Building the Kantorovich potential of five electrons on 10 sites of a simple cubic lattice

A finite lattice model has five electrons, at most one per site. The sites are A (1,1,0), B (0,2,0), C (1,1,1), D (0,2,1), E (1,2,1), F (1,3,1), G (1,1,2), H (2,1,2), J (1,0,3), K (1,1,3). The Coulomb pair energy 120/r is rounded to w = 120, 85, 69, 60, 54, 49, 42, 40, 38, 36, 33, 32 at squared distances r² = 1, 2, 3, 4, 5, 6, 8, 9, 10, 11, 13, 14. The mean occupations are ρ = A 0.7, B 0.7, C 0.5, D 0.55, E 0.6, F 0.7, G 0.35, H 0.4, J 0.25, K 0.25. A plan is a mixture of configurations (lists of occupied sites) with these means, and V is the least mean repulsion of any plan. No quantum state with these occupations has less.

The pair energies are
   B   C   D   E   F   G   H  J   K
A 85 120  69  85  54  60  54 38  40
B     69 120  85  69  49  40 32  36
C         85 120  60 120  85 54  60
D            120  85  69  49 40  49
E                120  85  69 42  54
F                     54  49 33  42
G                        120 85 120
H                            69  85
J                               120

Given any potential u on the sites, call a configuration's repulsion minus its sum of u its net energy. If c is the lowest of the 252 net energies, averaging gives V ≥ c + Σ u_i ρ_i. Start from the Fermi–Amaldi potential, 4/5 of Σ_{j≠i} w_ij ρ_j, rounded: u = A 247, B 248, C 318, D 298, E 328, F 234, G 290, H 233, J 187, K 222. The lowest is ADFGJ, with c = 587 − 247 − 298 − 234 − 290 − 187 = −669, so V ≥ −669 + 1326.95 = 657.95.

If every lowest configuration has at most k electrons in a set S, but ρ(S) > k, raising u on S by δ gains δ(ρ(S) − k), until a fuller configuration ties. Each step scans many sets for an S with a large gain. It lists the configurations that are lowest, then one that ties with them soonest and its present net energy.
1. S = ABCDEFGH has ρ = 4.5 but gets 4 from ADFGJ. ADFGH has 5 there, at 663 − 247 − 298 − 234 − 290 − 233 = −639, so δ = 30. Now u = (277, 278, 348, 328, 358, 264, 320, 263, 187, 222), c = −789, V ≥ 672.95.
2. S = ABCDE has ρ = 3.05 but gets 2 from ADFGH, ADFGJ. ADEHJ has 3 there, at 635 − 277 − 328 − 358 − 263 − 187 = −778, so δ = 11. Now u = (288, 289, 359, 339, 369, 264, 320, 263, 187, 222), c = −811, V ≥ 684.5.
3. S = EF has ρ = 1.3 but gets 1 from ADEHJ, ADFGH, ADFGJ. BCEFK has 2 there, at 715 − 289 − 359 − 369 − 264 − 222 = −788, so δ = 23. Now u = (288, 289, 359, 339, 392, 287, 320, 263, 187, 222), c = −834, V ≥ 691.4.
4. S = ABCH has ρ = 2.3 but gets at most 2 from ADEHJ, ADFGH, ADFGJ, BCEFK. ACDFH has 3 there, at 710 − 288 − 359 − 339 − 287 − 263 = −826, so δ = 8. Now u = (296, 297, 367, 339, 392, 287, 320, 271, 187, 222), c = −850, V ≥ 693.8.
5. S = AB has ρ = 1.4 but gets 1 from ACDFH, ADEHJ, ADFGH, BCDFH, BCEFK. ABEFG has 2 there, at 746 − 296 − 297 − 392 − 287 − 320 = −846, so δ = 4. Now u = (300, 301, 367, 339, 392, 287, 320, 271, 187, 222), c = −854, V ≥ 695.4.
6. S = ABCDE has ρ = 3.05 but gets at most 3 from ABEFG, ABEGJ, ACDFH, ADEHJ, ADFGH, BCDFH, BCEFK. ABCEK has 4 there, at 754 − 300 − 301 − 367 − 392 − 222 = −828, so δ = 26. Now u = (326, 327, 393, 365, 418, 287, 320, 271, 187, 222), c = −932, V ≥ 696.7.
7. S = DGK has ρ = 1.15 but gets 1 from ABCEK, ABEFG, ABEGJ, ACDFH, ADEHJ, BCDEH, BCDFH, BCEFK. ABDEG has 2 there, at 827 − 326 − 327 − 365 − 418 − 320 = −929, so δ = 3. Now u = (326, 327, 393, 368, 418, 287, 323, 271, 187, 225), c = −935, V ≥ 697.15.

The lowest configurations can now be mixed into ρ, and such a plan attains the bound:
probability | configuration | repulsion | sum of u
0.25 | ABEFG | 85 + 85 + 54 + 60 + 85 + 69 + 49 + 120 + 85 + 54 = 746 | 1681
0.25 | BCDFH | 69 + 120 + 69 + 40 + 85 + 60 + 85 + 85 + 49 + 49 = 711 | 1646
0.15 | ACDFK | 120 + 69 + 54 + 40 + 85 + 60 + 60 + 85 + 49 + 42 = 664 | 1599
0.15 | ADEHJ | 69 + 85 + 54 + 38 + 120 + 49 + 40 + 69 + 42 + 69 = 635 | 1570
0.1 | ABEGJ | 85 + 85 + 60 + 38 + 85 + 49 + 32 + 85 + 42 + 85 = 646 | 1581
0.05 | ABCEK | 85 + 120 + 85 + 40 + 69 + 85 + 36 + 120 + 60 + 54 = 754 | 1689
0.05 | BCEFK | 69 + 85 + 69 + 36 + 120 + 60 + 60 + 120 + 54 + 42 = 715 | 1650
Hence V = 0.25·746 + 0.25·711 + 0.15·664 + 0.15·635 + 0.1·646 + 0.05·754 + 0.05·715 = 697.15, which is 131.83 below the mean field, Σ_{i<j} w_ij ρ_i ρ_j ≈ 828.98. Relative to that 131.83, the gap was 30% initially, 9.6% after step 2, 2.5% after step 4 and 0.34% after step 6.

An error in the potential leaves the bound valid, at this price:
change | a lowest configuration | change in c | change in Σ u_i ρ_i | loss
u_A + 5 | ABCEK | −5 | 3.5 | 1.5
u_A − 5 | BCDEH | 0 | −3.5 | 3.5
u_F + 5 | ABEFG | −5 | 3.5 | 1.5
u_F − 5 | ABCEK | 0 | −3.5 | 3.5
u_D + 5 | ABDEG | −5 | 2.75 | 2.25
u_D − 5 | ABCEK | 0 | −2.75 | 2.75
u_H + 5 | ACDFH | −5 | 2 | 3
u_H − 5 | ABCEK | 0 | −2 | 2